Six strictly correlated electrons in a row of four model atoms

On a continuous line, the density ρ is a sum of normalized peaks, with weights 2.5 for exp(−3|x|), 1 for exp(−1.5|x − 3|), 0.5 for exp(−2|x − 7|) and 2 for exp(−1.5|x − 12|). Pairs at distance d repel with w = 1/d. V is the least mean repulsion of any plan, a joint distribution of the six positions with density ρ.

Bounds on the repulsion are rounded outwards (lower ones down, upper ones up). Gaps come from the printed numbers.

Let N(x) be the mean number to the left of x. For falling, convex w, Seidl's plan is optimal (Colombo, De Pascale and Di Marino): draw t uniformly from (0, 1), and put the electrons where N(x) = t, t + 1, t + 2, t + 3, t + 4 and t + 5. It keeps the count in every interval as steady as whole numbers allow. Here the electrons' territories meet at x = −0.08, 0.30, 3.00, 8.75 and 12.00.

To bound its energy, cut t into K equal slices. Since w is convex, a pair's mean repulsion in a slice is at least w at its mean distance (Jensen), and at most the chord of w there, drawn across all distances that the positions' ranges allow (w at the least, if they are unbounded). For K = 5, with the chords from unrounded positions:
t | ranges of the positions | mean positions | repulsion ≥ | ≤
0 to 0.2 | −∞ to −0.61, −0.08 to −0.02, 0.30 to 0.46, 3.00 to 3.34, 8.75 to 10.93, 12.00 to 12.15 | −0.952, −0.045, 0.375, 3.156, 10.305, 12.072 | 6.50 | 8.02
0.2 to 0.4 | −0.61 to −0.38, −0.02 to 0.04, 0.46 to 0.79, 3.34 to 4.07, 10.93 to 11.39, 12.15 to 12.34 | −0.485, 0.012, 0.601, 3.640, 11.185, 12.240 | 7.19 | 7.71
0.4 to 0.6 | −0.38 to −0.25, 0.04 to 0.11, 0.79 to 1.95, 4.07 to 6.55, 11.39 to 11.66, 12.34 to 12.61 | −0.310, 0.073, 1.274, 5.383, 11.533, 12.467 | 6.57 | 7.31
0.6 to 0.8 | −0.25 to −0.15, 0.11 to 0.19, 1.95 to 2.66, 6.55 to 7.11, 11.66 to 11.85, 12.61 to 13.07 | −0.196, 0.147, 2.364, 6.871, 11.760, 12.815 | 6.11 | 6.45
0.8 to 1 | −0.15 to −0.08, 0.19 to 0.30, 2.66 to 3.00, 7.11 to 8.75, 11.85 to 12.00, 13.07 to ∞ | −0.112, 0.242, 2.845, 7.573, 11.928, 13.740 | 5.48 | 6.18

Averaging over the slices, with the last upper bound standing for V in gap/V:
K | V ≥ | V ≤ | gap/V | time
1 | 5.45 | no bound | – | 0.02 s
2 | 6.14 | 11.03 | 76% | 0.03 s
5 | 6.370 | 7.134 | 12% | 0.05 s
20 | 6.451 | 6.514 | 0.98% | 0.2 s
100 | 6.4587 | 6.4634 | 0.073% | 1 s
500 | 6.45924 | 6.45971 | 0.0073% | 5 s

The dual certificate is the Kantorovich potential u, whose slope at x is the leftward force from the other electrons when one is at x. With u(−∞) = 0, uncertified and from unrounded positions:
x | ρ | N(x) | the others | u′ | u
−1 | 0.19 | 0.063 | −0.1, 0.3, 3.1, 10.2, 12.0 | 1.75 | 2.26
0 | 3.8 | 1.256 | −0.5, 0.5, 3.5, 11.1, 12.2 | 0.16 | 7.11
1 | 0.22 | 2.463 | −0.3, 0.1, 4.7, 11.5, 12.4 | −1.60 | 2.52
2 | 0.18 | 2.608 | −0.2, 0.1, 6.6, 11.7, 12.6 | −0.41 | 1.69
3 | 0.75 | 3.000 | −0.1, 0.3, 8.7, 12.0, 18.4 | −0.20 | 1.43
4 | 0.17 | 3.389 | −0.4, 0.0, 0.8, 11.4, 12.3 | −0.18 | 1.20
5 | 0.047 | 3.480 | −0.3, 0.1, 1.1, 11.5, 12.4 | −0.10 | 1.06
6 | 0.076 | 3.528 | −0.3, 0.1, 1.4, 11.6, 12.5 | −0.05 | 0.99
7 | 0.50 | 3.749 | −0.2, 0.2, 2.5, 11.8, 12.9 | −0.02 | 0.96
8 | 0.072 | 3.968 | −0.1, 0.3, 3.0, 12.0, 14.3 | 0.02 | 0.96
9 | 0.026 | 4.006 | −1.8, −0.1, 0.3, 3.0, 12.0 | 0.05 | 1.00
10 | 0.076 | 4.049 | −1.1, −0.1, 0.3, 3.1, 12.0 | 0.19 | 1.10
11 | 0.33 | 4.223 | −0.6, 0.0, 0.5, 3.4, 12.2 | 0.69 | 1.49
12 | 1.5 | 5.000 | −0.1, 0.3, 3.0, 8.7, 19.6 | −0.10 | 2.34
13 | 0.33 | 5.777 | −0.2, 0.2, 2.6, 7.1, 11.8 | −0.78 | 1.39
14 | 0.075 | 5.950 | −0.1, 0.3, 2.9, 7.8, 12.0 | −0.29 | 0.91
15 | 0.017 | 5.989 | −0.1, 0.3, 3.0, 8.4, 12.0 | −0.15 | 0.71

Moving the peaks, with their shapes fixed (K = 200):
centres | V ≥ | V ≤
0, 1.5, 3.5, 6 | 8.6569 | 8.6590
0, 2.25, 5.25, 9 | 7.1944 | 7.1962
0, 4.5, 10.5, 18 | 5.7558 | 5.7576
0, 6, 14, 24 | 5.4230 | 5.4249